An electron in an orthorhombic nanocrystal with 14 facets

In nm, the crystal is cut out by z ≤ 4, y + z ≤ 7 and x + y + z ≤ 8, with their images under all sign changes. Bound the lowest eigenvalue λ of the continuum −∇² with hard walls, and the confinement energy 38.1λ/m meV for an effective mass of m = 0.067 electron masses.

Bounds are rounded outwards (lower ones down, upper ones up). Gaps, percentages and energies in meV come from the printed bounds.

facet | copies | corners | area | distance from (0, 0, 0) | copies×area/distance
z = 4 | 2 | (−1, −3, 4), (1, −3, 4), (4, 0, 4), (1, 3, 4), (−1, 3, 4), (−4, 0, 4) | 30 | 4 | 15
y + z = 7 | 4 | (−1, 7, 0), (−1, 3, 4), (1, 3, 4), (1, 7, 0) | 8√2 | 7√2/2 | 64/7
x + y + z = 8 | 8 | (8, 0, 0), (1, 7, 0), (1, 3, 4), (4, 0, 4) | 20√3 | 8√3/3 | 60

The volume is 80 + 224/3 + 1280/3 = 1744/3, and a ball of that volume has a lower level (Faber–Krahn), so λ ≥ 0.3681. A trial state that is constant on scaled copies of the surface gives λ ≤ π²Σ(area/distance)/(3×volume) ≈ π²×84.143/(3×581.33), at most 0.4762.

The section at height z or −z has the area S = 126 − 32z + 2z² for 0 ≤ z ≤ 4. By Faber–Krahn in the plane it costs at least V = (2.4048255…)²π/S, so the lowest level of −f″ + Vf is a lower bound. With each slab's least V, integrate −f″ + Vf = 0.354f downwards from f(4) = 0:

down to z | largest S | V ≥ | −f′/f
3.75 | 34.13 | 0.532 | 4.01
3.5 | 38.50 | 0.471 | 2.02
3.25 | 43.13 | 0.421 | 1.35
3 | 48.00 | 0.378 | 1.02
2.75 | 53.13 | 0.341 | 0.808
2.5 | 58.50 | 0.310 | 0.663
2.25 | 64.13 | 0.283 | 0.553
2 | 70.00 | 0.259 | 0.465
1.75 | 76.13 | 0.238 | 0.390
1.5 | 82.50 | 0.220 | 0.325
1.25 | 89.13 | 0.203 | 0.266
1 | 96.00 | 0.189 | 0.210
0.75 | 103.1 | 0.176 | 0.157
0.5 | 110.5 | 0.164 | 0.105
0.25 | 118.1 | 0.153 | 0.053
0 | 126.0 | 0.144 | 0.00071

With no node and f still growing at the middle, λ ≥ 0.354. Among states even under x → −x, y → −y and z → −z, Liu's Crouzeix–Raviart bound (9880 faces) puts the first two levels above 0.384 and 0.972. Given the second, Lehmann–Goerisch turns each Ritz upper bound into a lower one, here with polynomials on 60 tetrahedra:

degree | functions | lower | upper | gap/upper | time
2 | 82 | 0.4000 | 0.4096 | 2.3% | 20 ms
3 | 273 | 0.40378 | 0.40412 | 0.084% | 40 ms
4 | 644 | 0.403907 | 0.403974 | 0.017% | 80 ms
6 | 2166 | 0.4039364 | 0.4039460 | 0.0024% | 0.5 s

With 0.4039364 ≤ λ ≤ 0.4039460, the energy is 229.701 to 229.707 meV, of which Faber–Krahn proves 91% and the slices 88%. The lowest level that is odd under x → −x lies in [0.75301, 0.75313], by the same method, so it is 198.49 to 198.58 meV higher. The lowest level that is odd under y → −y lies in [0.76676, 0.76700], by the same method, so it is 206.31 to 206.46 meV higher. The lowest level that is odd under z → −z lies in [0.93934, 0.93970], by the same method, so it is 304.45 to 304.67 meV higher.